From DQ towards DQG, one inequality at a time: HSiP⁺ with Si–H at 2.5 Å, (7e, 7o)

The model geometry is linear, with these bond lengths in Å: Si–P 2.03; Si–H 1.49. From there Si–H is set to 2.5 Å, the pieces moving rigidly. H is the Coulomb Hamiltonian of 7 electrons in the 7 natural orbitals of a ²B₁ CASSCF/cc-pVDZ solution, with 11 inner orbitals (7 a₁, 2 b₁, 2 b₂) kept full. This finite model is defined by its integrals in double precision, and its lower bounds say nothing about the continuum.

Orbitals (C2v labels; main atomic weights):
1 (a₁): σ(Si–P); P 3s 61%, Si 3p 16%
2 (a₁): mixed σ; P 3p 44%, P 3s 25%
3 (b₂): π(Si–P); P 3p 60%, Si 3p 38%
4 (b₁): π(Si–P); P 3p 69%, Si 3p 29%
5 (b₂): π*(Si–P); Si 3p 56%, P 3p 39%
6 (a₁): σ*(Si–P, Si–H); P 3p 45%, Si 3s 26%
7 (b₁): π*(Si–P); Si 3p 54%, P 3p 29%, non-valence 17%

The determinant Φ with occupations |2221000⟩ and unpaired spins up lies at −629.7552 hartree. E is H's lowest doublet eigenvalue, in millihartree (mEh) from there, and −E will be called the correlation energy. Starting from the DQ lower bound, how much does each short violated inequality of type G buy?

Energy bounds are rounded outwards (lower ones down, upper ones up). The gaps and percentages that follow come from the printed numbers.

⟨H⟩ is linear in the one- and two-electron density matrices (the moments), so its minimum under conditions that every state obeys is a lower bound, here certified in interval arithmetic. The minimizing moments are called the optimum. With annihilators a, occupations n = a†a and their total N, ⟨B†B⟩ ≥ 0 for any linear combination B of monomials aa (D), a†a† (Q) or a†a (G). With S_z = S = 1/2, the sum rules are ⟨X(N↑ − 4)⟩ = ⟨X(N↓ − 3)⟩ = ⟨XS₊⟩ = 0 for X = 1 or a†a.

Full CI (196 ²B₁ functions) gives a state Ψ with the leading weights |2221000⟩ 0.917, |2201200⟩ 0.023, |2111110⟩ 0.013, |2210101⟩ 0.011, |2120011⟩ 0.0069, |2021020⟩ 0.0057 and occupations 1.987, 1.941, 1.920, 0.986, 0.085, 0.041, 0.038. Another doublet lies only about 6.5 mEh higher, so an optimum may resemble a mixture of states more than Ψ. Ψ proves E ≤ −72.12 and is numerically exact, so a lower bound's gap to that is its own slack. DQ gives E ≥ −421.6, a gap of 485% of the correlation energy, and DQG gives E ≥ −87.54 (21%, in 0.2 s). Each step below finds a few monomials that expose a violation in the last optimum, imposes the condition on all their combinations (a small block of its matrix), and minimizes again. Progress is given as a share of the way from DQ to DQG. Moments are uncertified, and those of the DQ optimum include the occupations 1.692, 1.404, 1.314, 1.322, 0.505, 0.309, 0.455.

Step 1. The optimum violates G on orbitals 1 [σ(Si–P)] and 2 [mixed σ]. For B = a†₁↓a₂↓, B†B = (1−n₁↓)n₂↓ = n₂↓ − n₁↓n₂↓ has the mean 0.007 in Ψ, but −0.190 in that optimum. Then E ≥ −419.0, up by 2.6, and 0.8% of the way.

Step 2. The optimum violates G on orbitals 3 [π(Si–P)] and 5 [π*(Si–P)]. Take B₁ = a†₅↑a₃↑ and B₂ = a†₃↓a₅↓.
rounded mean of | Ψ | after step 1
B₁†B₁ = n₃↑(1−n₅↑) = n₃↑ − n₃↑n₅↑ | 0.957 | 0.646
B₂†B₂ = (1−n₃↓)n₅↓ = n₅↓ − n₃↓n₅↓ | 0.039 | 0.001
B₁†B₂ = a†₃↑a₅↑a†₃↓a₅↓ = a†₃↑a†₃↓a₅↓a₅↑ | −0.152 | −0.364
In the last column the cross term's size exceeds the Cauchy–Schwarz limit √(0.646×0.001) = 0.025. For B = B₁ + 2B₂, ⟨B†B⟩ = 0.646 + 4×0.001 − 4×0.364 = −0.806, against 0.505 in Ψ. Then E ≥ −417.5, up by 1.5, and 1.2% of the way.

Step 3. The optimum violates G on orbitals 1 [σ(Si–P)] and 2 [mixed σ]. Take B₁ = a†₂↑a₁↓ and B₂ = a†₁↑a₂↓.
rounded mean of | Ψ | after step 2
B₁†B₁ = n₁↓(1−n₂↑) = n₁↓ − n₁↓n₂↑ | 0.025 | −0.002
B₂†B₂ = (1−n₁↑)n₂↓ = n₂↓ − n₁↑n₂↓ | 0.003 | −0.016
B₁†B₂ = a†₁↓a₂↑a†₁↑a₂↓ = −a†₁↑a†₁↓a₂↓a₂↑ | −0.005 | 0.116
The last column's −0.016 for B₂ is already impossible, and the cross term makes it worse. For B = B₁ − B₂, ⟨B†B⟩ = −0.002 − 0.016 − 2×0.116 = −0.250, against 0.038 in Ψ. Then E ≥ −416.1, up by 1.4, and 1.6% of the way.

Step 4. The optimum violates G on orbitals 3, 4 [π(Si–P)] and 5, 7 [π*(Si–P)]. Take B₁ = a†₇↑a₄↑, B₂ = a†₃↑a₅↑ and B₃ = a†₄↓a₇↓.
rounded mean of | Ψ | after step 3
B₁†B₁ = n₄↑(1−n₇↑) = n₄↑ − n₄↑n₇↑ | 0.967 | 0.720
B₂†B₂ = (1−n₃↑)n₅↑ = n₅↑ − n₃↑n₅↑ | 0.035 | 0.125
B₃†B₃ = (1−n₄↓)n₇↓ = n₇↓ − n₄↓n₇↓ | 0.007 | 0.037
B₁†B₂ = a†₄↑a₇↑a†₃↑a₅↑ = a†₃↑a†₄↑a₇↑a₅↑ | 0.057 | 0.340
B₁†B₃ = a†₄↑a₇↑a†₄↓a₇↓ = a†₄↑a†₄↓a₇↓a₇↑ | 0.000 | −0.220
B₂†B₃ = a†₅↑a₃↑a†₄↓a₇↓ = −a†₄↓a†₅↑a₇↓a₃↑ | 0.000 | 0.100
For B = B₁ − B₂ + B₃, the last column gives ⟨B†B⟩ = 0.720 + 0.125 + 0.037 − 2×0.340 − 2×0.220 − 2×0.100 = −0.438, against 0.895 in Ψ. Then E ≥ −412.8, up by 3.3, and 2.6% of the way.

Step 5. The optimum violates G on orbitals 2 [mixed σ] and 4 [π(Si–P)]. For B = a†₄↑a₂↓, B†B = n₂↓(1−n₄↑) = n₂↓ − n₂↓n₄↑ has the mean 0.016 in Ψ, but −0.112 in that optimum. Then E ≥ −411.6, up by 1.2, and 3.0% of the way.

Step 6. The optimum violates G on orbitals 2 [mixed σ], 4 [π(Si–P)], 6 [σ*(Si–P, Si–H)] and 7 [π*(Si–P)]. Take B₁ = a†₆↑a₂↑, B₂ = a†₄↑a₇↑ and B₃ = a†₄↓a₇↓.
rounded mean of | Ψ | after step 5
B₁†B₁ = n₂↑(1−n₆↑) = n₂↑ − n₂↑n₆↑ | 0.966 | 0.786
B₂†B₂ = (1−n₄↑)n₇↑ = n₇↑ − n₄↑n₇↑ | 0.019 | 0.183
B₃†B₃ = (1−n₄↓)n₇↓ = n₇↓ − n₄↓n₇↓ | 0.007 | 0.131
B₁†B₂ = a†₂↑a₆↑a†₄↑a₇↑ = a†₂↑a†₄↑a₇↑a₆↑ | −0.052 | −0.384
B₁†B₃ = a†₂↑a₆↑a†₄↓a₇↓ = a†₂↑a†₄↓a₇↓a₆↑ | 0.000 | −0.291
B₂†B₃ = a†₇↑a₄↑a†₄↓a₇↓ = −a†₄↓a†₇↑a₇↓a₄↑ | 0.000 | −0.055
For B = B₁ + B₂ + B₃, the last column gives ⟨B†B⟩ = 0.786 + 0.183 + 0.131 − 2×0.384 − 2×0.291 − 2×0.055 = −0.360, against 0.888 in Ψ. Then E ≥ −409.0, up by 2.6, and 3.8% of the way.

Step 7. The optimum violates G on orbitals 2 [mixed σ], 3, 4 [π(Si–P)], 5 [π*(Si–P)], 6 [σ*(Si–P, Si–H)] and 7 [π*(Si–P)]. Take B₁ = a†₅↑a₃↑, B₂ = a†₂↑a₆↑ and B₃ = a†₄↓a₇↓.
rounded mean of | Ψ | after step 6
B₁†B₁ = n₃↑(1−n₅↑) = n₃↑ − n₃↑n₅↑ | 0.957 | 0.747
B₂†B₂ = (1−n₂↑)n₆↑ = n₆↑ − n₂↑n₆↑ | 0.016 | 0.193
B₃†B₃ = (1−n₄↓)n₇↓ = n₇↓ − n₄↓n₇↓ | 0.007 | 0.142
B₁†B₂ = a†₃↑a₅↑a†₂↑a₆↑ = −a†₂↑a†₃↑a₆↑a₅↑ | 0.045 | 0.322
B₁†B₃ = a†₃↑a₅↑a†₄↓a₇↓ = a†₃↑a†₄↓a₇↓a₅↑ | 0.000 | 0.322
B₂†B₃ = a†₆↑a₂↑a†₄↓a₇↓ = −a†₄↓a†₆↑a₇↓a₂↑ | 0.000 | −0.100
For B = B₁ − B₂ − B₃, the last column gives ⟨B†B⟩ = 0.747 + 0.193 + 0.142 − 2×0.322 − 2×0.322 − 2×0.100 = −0.406, against 0.890 in Ψ. Then E ≥ −405.2, up by 3.8, and 4.9% of the way.

Step 8. The optimum violates G on orbitals 1 [σ(Si–P)], 2 [mixed σ], 4 [π(Si–P)] and 7 [π*(Si–P)]. Take B₁ = a†₇↓a₄↓ and B₂ = a†₁↓a₂↓.
rounded mean of | Ψ | after step 7
B₁†B₁ = n₄↓(1−n₇↓) = n₄↓ − n₄↓n₇↓ | 0.007 | 0.483
B₂†B₂ = (1−n₁↓)n₂↓ = n₂↓ − n₁↓n₂↓ | 0.007 | 0.011
B₁†B₂ = a†₄↓a₇↓a†₁↓a₂↓ = a†₁↓a†₄↓a₇↓a₂↓ | 0.001 | 0.247
In the last column the cross term's size exceeds the Cauchy–Schwarz limit √(0.483×0.011) = 0.073. For B = B₁ − 2B₂, ⟨B†B⟩ = 0.483 + 4×0.011 − 4×0.247 = −0.461, against 0.031 in Ψ. Then E ≥ −404.3, up by 0.9, and 5.2% of the way.

Step 9. The optimum violates G on orbitals 2 [mixed σ] and 4 [π(Si–P)]. Take B₁ = a†₄↑a₂↓ and B₂ = a†₂↑a₄↓.
rounded mean of | Ψ | after step 8
B₁†B₁ = n₂↓(1−n₄↑) = n₂↓ − n₂↓n₄↑ | 0.016 | 0.000
B₂†B₂ = (1−n₂↑)n₄↓ = n₄↓ − n₂↑n₄↓ | 0.004 | −0.022
B₁†B₂ = a†₂↓a₄↑a†₂↑a₄↓ = −a†₂↑a†₂↓a₄↓a₄↑ | 0.000 | −0.088
The last column's −0.022 for B₂ is already impossible, and the cross term makes it worse. For B = B₁ + B₂, ⟨B†B⟩ = 0.000 − 0.022 − 2×0.088 = −0.198, against 0.020 in Ψ. Then E ≥ −402.4, up by 1.9, and 5.7% of the way.

Step 10. The optimum violates G on orbitals 2 [mixed σ], 3 [π(Si–P)], 5 [π*(Si–P)] and 6 [σ*(Si–P, Si–H)]. Take B₁ = a†₅↓a₃↓, B₂ = a†₂↑a₆↑ and B₃ = a†₃↑a₅↑.
rounded mean of | Ψ | after step 9
B₁†B₁ = n₃↓(1−n₅↓) = n₃↓ − n₃↓n₅↓ | 0.953 | 0.552
B₂†B₂ = (1−n₂↑)n₆↑ = n₆↑ − n₂↑n₆↑ | 0.016 | 0.192
B₃†B₃ = (1−n₃↑)n₅↑ = n₅↑ − n₃↑n₅↑ | 0.035 | 0.181
B₁†B₂ = a†₃↓a₅↓a†₂↑a₆↑ = −a†₂↑a†₃↓a₆↑a₅↓ | 0.067 | 0.270
B₁†B₃ = a†₃↓a₅↓a†₃↑a₅↑ = a†₃↑a†₃↓a₅↓a₅↑ | −0.152 | −0.338
B₂†B₃ = a†₆↑a₂↑a†₃↑a₅↑ = −a†₃↑a†₆↑a₅↑a₂↑ | −0.018 | 0.077
For B = B₁ − B₂ + B₃, the last column gives ⟨B†B⟩ = 0.552 + 0.192 + 0.181 − 2×0.270 − 2×0.338 − 2×0.077 = −0.445, against 0.602 in Ψ. Then E ≥ −398.8, up by 3.6, and 6.8% of the way.

Some later steps, taken in the same way:
step | type | the block's lowest eigenvalue | E ≥ | of the way | gap over −E
15 | G | −0.082 | −389.0 | 9.8% | 439%
20 | G | −0.099 | −378.9 | 13% | 425%
30 | G | −0.078 | −369.9 | 15% | 413%
40 | G | −0.049 | −362.1 | 18% | 402%

At step 10, withdrawing the block of step 1, 2, 3, 4, 5, 6, 7, 8, 9 or 10 would cost under 0.1, under 0.1, under 0.1, 7.8, under 0.1, 5.6, 6.5, 0.7, 1.7 or 3.6 mEh. After step 40, the whole matrix still has an eigenvalue of −1.1 in G.